A local energy with a node for an octic potential in three dimensions

(a) A particle in three dimensions has H = −∇² + V with V = r⁸/2 + r⁶/2 − r² (ħ²/2m = 1). E₀ < E₁ < … are its levels with angular momentum ℓ = 1. Bound the excited level E₁.
(b) As in (a), with V = 4r⁸ + r⁶/2 − r².

Bounds are rounded outwards (lower ones down, upper ones up). Gaps and percentages come from the rounded numbers as printed.

(a) Writing ψ = rYf(r), with Y a spherical harmonic, makes f a radial function in 5 dimensions, with ∇²f = f″ + 4f′/r and weight r⁴.

Let ξ = P exp(−∫W dr) have one node. States that vanish at ξ's node form a subspace of codimension one, on which Barta's argument works on each side, so E₁ ≥ inf U with U = Hξ/ξ = V + div W − W² + (2WP′ − ∇²P)/P and div W = W′ + 4W/r. W is chosen to cancel the pole, and primes mean d/dr.

Take P = r² − 1 and W = 5r/2. Then
  2WP′ − ∇²P = 10r² − 10 = 10(r² − 1)
  V + div W − W² = r⁸/2 + r⁶/2 − 29r²/4 + 25/2
  U = r⁸/2 + r⁶/2 − 29r²/4 + 45/2
  U − 46/3 = r⁸/2 + r⁶/2 − 29r²/4 + 43/6 = (r² − 4/3)²(r⁴/2 + 11r²/6 + 4) + 17r²/108 + 1/18 ≥ 0
so E₁ ≥ 46/3 > 15.33.

Take P = r² − 7/8 and W = r³ + 111r/56. Then
  2WP′ − ∇²P = 4r⁴ + 111r²/14 − 10 = (4r² + 80/7)(r² − 7/8)
  V + div W − W² = r⁸/2 − r⁶/2 − 111r⁴/28 + 6495r²/3136 + 555/56
  U = r⁸/2 − r⁶/2 − 111r⁴/28 + 19039r²/3136 + 1195/56
  U − 1195/56 = r⁸/2 − r⁶/2 − 111r⁴/28 + 19039r²/3136 = r²(r² − 2)²(r²/2 + 3/2) + r⁴/28 + 223r²/3136 ≥ 0
so E₁ ≥ 1195/56 > 21.33.

Upper bound. The eigenvalues of H on any two-dimensional subspace, its Ritz values, lie above E₀ and E₁ in turn. Take φ = √r·e^(−2r²) and the orthogonal χ = (r² − 3/4)φ. Matrix elements are taken as (g, Hh) = ∫(g′h′ + Vgh). Averaging over the normalized φ², ⟨rⁿ⁺²⟩/⟨rⁿ⟩ = (n + 6)/8, so ⟨1/r²⟩ = 2, ⟨r²⟩ = 3/4, ⟨r⁴⟩ = 3/4, ⟨r⁶⟩ = 15/16, ⟨r⁸⟩ = 45/32, ⟨r¹⁰⟩ = 315/128 and ⟨r¹²⟩ = 315/64. Then
  (φ, Hφ) = ⟨r⁸/2 + r⁶/2 + 15r² − 4 + 1/(4r²)⟩ = 45/64 + 15/32 + 45/4 − 4 + 1/2 = 571/64
  (φ, Hχ) = ⟨r¹⁰/2 + r⁸/8 − 3r⁶/8 + 15r⁴ − 93r²/4 + 17/4 − 3/(16r²)⟩ = 315/256 + 45/256 − 45/128 + 45/4 − 279/16 + 17/4 − 3/8 = −161/128
  (χ, Hχ) = ⟨r¹²/2 − r¹⁰/4 − 15r⁸/32 + 489r⁶/32 − 85r⁴/2 + 523r²/16 − 33/8 + 9/(64r²)⟩ = 315/128 − 315/512 − 675/1024 + 7335/512 − 255/8 + 1569/64 − 33/8 + 9/32 = 4413/1024
  ‖χ‖² = ⟨r⁴ − 3r²/2 + 9/16⟩ = 3/4 − 9/8 + 9/16 = 3/16
The Ritz values solve (E − 571/64)(E − 1471/64) = 25921/3072, so E₀ ≤ 1021/64 − √((225/32)² + 25921/3072) < 8.35 and E₁ ≤ 1021/64 + √((225/32)² + 25921/3072) < 23.57.

So 21.33 ≤ E₁ ≤ 23.57, a gap of 15% of the spacing E₁ − E₀ (14.5). Numerically (uncertified) E₁ ≈ 22.683. On the same scale the lower bounds 15.33 and 21.33 miss it by 51% and 9.3%, and the upper by 6.1%.

(b) Take P = r² − 1/2 and W = 5r. Then
  2WP′ − ∇²P = 20r² − 10 = 20(r² − 1/2)
  V + div W − W² = 4r⁸ + r⁶/2 − 26r² + 25
  U = 4r⁸ + r⁶/2 − 26r² + 45
  U − 22 = 4r⁸ + r⁶/2 − 26r² + 23 = r²(r² − 1)²(4r² + 17/2) + 13(r² − 69/52)² + 23/208 ≥ 0
so E₁ ≥ 22.

Take P = r² − 3/5 and W = 19r³/10 + 227r/75. Then
  2WP′ − ∇²P = 38r⁴/5 + 908r²/75 − 10 = (38r²/5 + 50/3)(r² − 3/5)
  V + div W − W² = 4r⁸ − 311r⁶/100 − 4313r⁴/375 + 35317r²/11250 + 227/15
  U = 4r⁸ − 311r⁶/100 − 4313r⁴/375 + 120817r²/11250 + 159/5
  U − 154/5 = r²(r² − 13/10)²(4r² + 729/100) + (1039/1500)(r² − 6/5)² + 7343r²/90000 + 8/3125 ≥ 0
so E₁ ≥ 154/5 = 30.8.

Upper bound. Take φ = √r·e^(−3r²) and the orthogonal χ = (r² − 1/2)φ. Averaging over the normalized φ², ⟨rⁿ⁺²⟩/⟨rⁿ⟩ = (n + 6)/12, so ⟨1/r²⟩ = 3, ⟨r²⟩ = 1/2, ⟨r⁴⟩ = 1/3, ⟨r⁶⟩ = 5/18, ⟨r⁸⟩ = 5/18, ⟨r¹⁰⟩ = 35/108 and ⟨r¹²⟩ = 35/81. Then
  (φ, Hφ) = ⟨4r⁸ + r⁶/2 + 35r² − 6 + 1/(4r²)⟩ = 10/9 + 5/36 + 35/2 − 6 + 3/4 = 27/2
  (φ, Hχ) = ⟨4r¹⁰ − 3r⁸/2 − r⁶/4 + 35r⁴ − 71r²/2 + 17/4 − 1/(8r²)⟩ = 35/27 − 5/12 − 5/72 + 35/3 − 71/4 + 17/4 − 3/8 = −151/108
  (χ, Hχ) = ⟨4r¹² − 7r¹⁰/2 + r⁸/2 + 281r⁶/8 − 65r⁴ + 33r² − 11/4 + 1/(16r²)⟩ = 140/81 − 245/216 + 5/36 + 1405/144 − 65/3 + 33/2 − 11/4 + 3/16 = 1789/648
  ‖χ‖² = ⟨r⁴ − r² + 1/4⟩ = 1/3 − 1/2 + 1/4 = 1/12
The Ritz values solve (E − 27/2)(E − 1789/54) = 22801/972, so E₀ ≤ 1259/54 − √((265/27)² + 22801/972) < 12.4 and E₁ ≤ 1259/54 + √((265/27)² + 22801/972) < 34.3.

So 30.8 ≤ E₁ ≤ 34.3, a gap of 17% of the spacing E₁ − E₀ (21.0). Numerically (uncertified) E₁ ≈ 33.06. On the same scale the lower bounds 22.0 and 30.8 miss it by 53% and 11%, and the upper by 5.9%.